Josephson array at offset charge 1/4 on the zigzag chain: moment bootstrap

On the infinite zigzag chain (short bonds join i to i + 1, and long bonds i to i + 2), each site has a phase θ and an integer charge n = −i∂/∂θ. A site has 2 short bonds and 2 long bonds. With ν = n − 1/4 and θ_ij = θ_i − θ_j,
H = ½ Σ ν_i² − 0.1 Σ_short cos θ_ij − 0.05 Σ_long cos θ_ij.
Bound the ground-state energy per site, e.

Bounds and proved ranges are rounded outwards (lower ends down, upper ends up). Gaps come from the rounded bounds.

A first lower bound is an uncertainty relation. Let C + iS = 0.1 Σ_short exp i(θ − θ_j) + 0.05 Σ_long exp i(θ − θ_j) around a site, so that C² + S² ≤ 0.09. For A = ν − i(0.8)S, A†A ≥ 0 reads ν² ≥ 0.8C − 0.64S². A site's energy is at least ½ν² − ½C ≥ 0.32C² − 0.1C − 0.0288, so e ≥ −0.037. Using instead ν² ≥ 1/16 and C ≤ 0.3 gives −0.11875.

Trial states give the upper bounds 1/32 from mean-field theory, which has n = 0; 0.02650 from a product of clusters of 4 sites; 0.02737, 0.02427, 0.02418 and 0.02418 from matrix-product states of bond dimension 2, 4, 8 and 12.

The bootstrap works with the moments of a large periodic lattice's ground state, which stays a ground state when averaged over the space group, complex conjugation and the global phase. Let 1 be a neighbour of site 0 across a short bond and 2 be a neighbour across a long bond, with a prime for another such neighbour, and average over the choices. Products are Weyl-ordered. Then
e = ½⟨ν²⟩ − 0.1⟨cos(θ₀ − θ₁)⟩ − 0.05⟨cos(θ₀ − θ₂)⟩.
Minimizing this under constraints that the ground state obeys gives a lower bound. For any operators O, the matrix ⟨O†O′⟩ is positive (positivity), and ⟨[H, O]⟩ = 0 (stationarity). As no O can lower the energy, the matrix G(O, O′) = ½⟨O†[H, O′] + O′†[H, O]⟩ is positive too (stability). For example,
⟨[H, ν₀ exp i(θ₀ − θ₁)]⟩ = −0.05 − 0.05⟨cos(θ₁ − θ₁′)⟩ − 0.05⟨cos(θ₁ − θ₂)⟩ − ⟨ν₀ν₁ cos(θ₀ − θ₁)⟩ + ⟨ν₀² cos(θ₀ − θ₁)⟩ + 0.05⟨cos(2θ₀ − 2θ₁)⟩ + 0.05⟨cos(2θ₀ − θ₁ − θ₁′)⟩ + 0.05⟨cos(2θ₀ − θ₁ − θ₂)⟩ = 0
⟨[H, ν₀ exp i(θ₀ − θ₂)]⟩ = −0.025 − 0.1⟨cos(θ₁ − θ₂)⟩ − 0.025⟨cos(θ₂ − θ₂′)⟩ − ⟨ν₀ν₂ cos(θ₀ − θ₂)⟩ + ⟨ν₀² cos(θ₀ − θ₂)⟩ + 0.025⟨cos(2θ₀ − 2θ₂)⟩ + 0.1⟨cos(2θ₀ − θ₁ − θ₂)⟩ + 0.025⟨cos(2θ₀ − θ₂ − θ₂′)⟩ = 0
G(exp(iθ), exp(iθ)) = 1/2 + ⟨ν⟩
G(exp(−iθ), exp(−iθ)) = 1/2 − ⟨ν⟩
G(exp i(θ₀ − θ₁), exp i(θ₀ − θ₁)) = 1

The first rung is positivity for the operators 1, ν₀, and ν_j and exp ±iθ_0j for the 4 neighbours j of site 0. Later rungs add stationarity and stability, which grow with the moments in use, and these groups of operators (not counting any that the first rung has):
phases (29 operators): exp iθ within seven steps
far (42 operators): ν and exp iθ_ij on bonds with an end within two steps
two-step (20 operators): exp iθ_ik for two-step paths ijk that contain site 0
doubles (44 operators): exp 2iθ_ij on bonds at site 0, and exp ±i(θ_ji + θ_jk) for paths ijk that contain site 0
kicks (52 operators): exp iθ_i times 1, ν_i, ν_j or exp iθ_ij, and adjoints, on the same bonds
currents (16 operators): ν_i exp ±iθ_ij there
integers: ⟨O†N(N − 1)O′⟩ is positive for phase factors O, as N = n₀ or n₀ + n_j is a whole number
Each dual certificate is checked in interval arithmetic. Its residual is controlled by a priori bounds from ⟨ν²⟩ ≤ 0.37, which holds because e is at most the energy of n = 0.

Each row keeps the earlier constraints. Where there was a choice, the first column shows the gap that each candidate would leave, and the best was taken. Gaps to 0.02418 are relative to the best trial state's gain over the state n = 0, which is 1/32 − 0.02418 = 0.00707.
gap if added | added | moments | largest matrix | e ≥ | gap | seconds (other candidates excluded)
– | first rung | 23 | 14 | −0.02120 | 642% | 0.01
phases 642%, far 615%, two-step 577%, doubles 507%, kicks 470%, currents 472%, integers 243%, stationarity 642%, stability 642% | integers | 116 | 14 | 0.00700 | 243% | 0.02
phases 218%, far 199%, two-step 148%, doubles 162%, kicks 41%, currents 37%, stationarity 172%, stability 243% | currents | 125 | 30 | 0.02159 | 37% | 0.06
phases 35%, far 31%, two-step 23%, doubles 22%, kicks 34%, stationarity 33%, stability 37% | doubles | 384 | 74 | 0.02262 | 22% | 0.2
phases 21%, far 19%, two-step 11%, kicks 21%, stationarity 16%, stability 22% | two-step | 673 | 94 | 0.02337 | 11% | 0.4
phases 11%, far 11%, kicks 11%, stationarity 7.5%, stability 11% | stationarity | 673 | 94 | 0.02365 | 7.5% | 0.5
phases 7.5%, far 6.9%, kicks 7.5%, stability 7.5% | far | 965 | 130 | 0.02369 | 6.9% | 1
phases 6.9%, kicks 6.9%, stability 6.9% | phases | 985 | 130 | 0.02369 | 6.9% | 1
kicks 6.9%, stability 6.9% | kicks | 1070 | 130 | 0.02369 | 6.9% | 2
– | stability | 1436 | 130 | 0.02369 | 6.9% | 3
The last rung has 98 stationarity equations. Its gap is 446% without integers, 26% without currents, 16% without doubles, 11% without two-step, 11% without stationarity, 7.5% without far and still 6.9% without any one of phases, kicks or stability.

Some optimal moments of the first and last rungs follow. They are uncertified, and quantities at an optimum use their unrounded values. Extremizing a moment on the last rung, with the energy held below the best trial state's, proves a range for it. A dash marks a first-rung moment that isn't in e.
moment | first rung | last rung | proved range
⟨ν⟩ | – | −0.248 | −0.252 to −0.235
⟨ν²⟩ | 0.041 | 0.082 | 0.077 to 0.090
⟨cos(θ₀ − θ₁)⟩ | 0.284 | 0.130 | 0.111 to 0.152
⟨cos(θ₀ − θ₂)⟩ | 0.268 | 0.087 | 0.061 to 0.114
⟨ν₀ν₁⟩ | – | 0.0546 | 0.0470 to 0.0570
⟨cos(2θ₀ − 2θ₁)⟩ | – | 0.001 | −0.005 to 0.014
The bounds leave open whether the mean charge ⟨n⟩ = ⟨ν⟩ + 1/4 is exactly 0. In all, 0.02369 ≤ e ≤ 0.02418. Fitted to the last rung's moments, the operator A ≈ ν₀ + 0.25 − 0.11i Σ_short sin θ_0j − 0.063i Σ_long sin θ_0j + 0.0068i Σ_short sin 2θ_0j + 0.0062i Σ_long sin 2θ_0j has ⟨A†A⟩ = 0.00072 before rounding, against 0.082 for its first term alone, so its square is a nearly tight constraint.

With integers, currents, doubles, two-step and stationarity added, at other Josephson couplings:
factor | e ≥ | trial state's e | ⟨ν⟩
1/4 | 0.0308462 | 0.0308475 | −0.25001 to −0.24998
1/2 | 0.029568 | 0.029590 | −0.25006 to −0.24974
2 | −0.019 | −0.005 | −0.26 to 0.08
4 | −0.172 | −0.149 | −0.23 to 0.19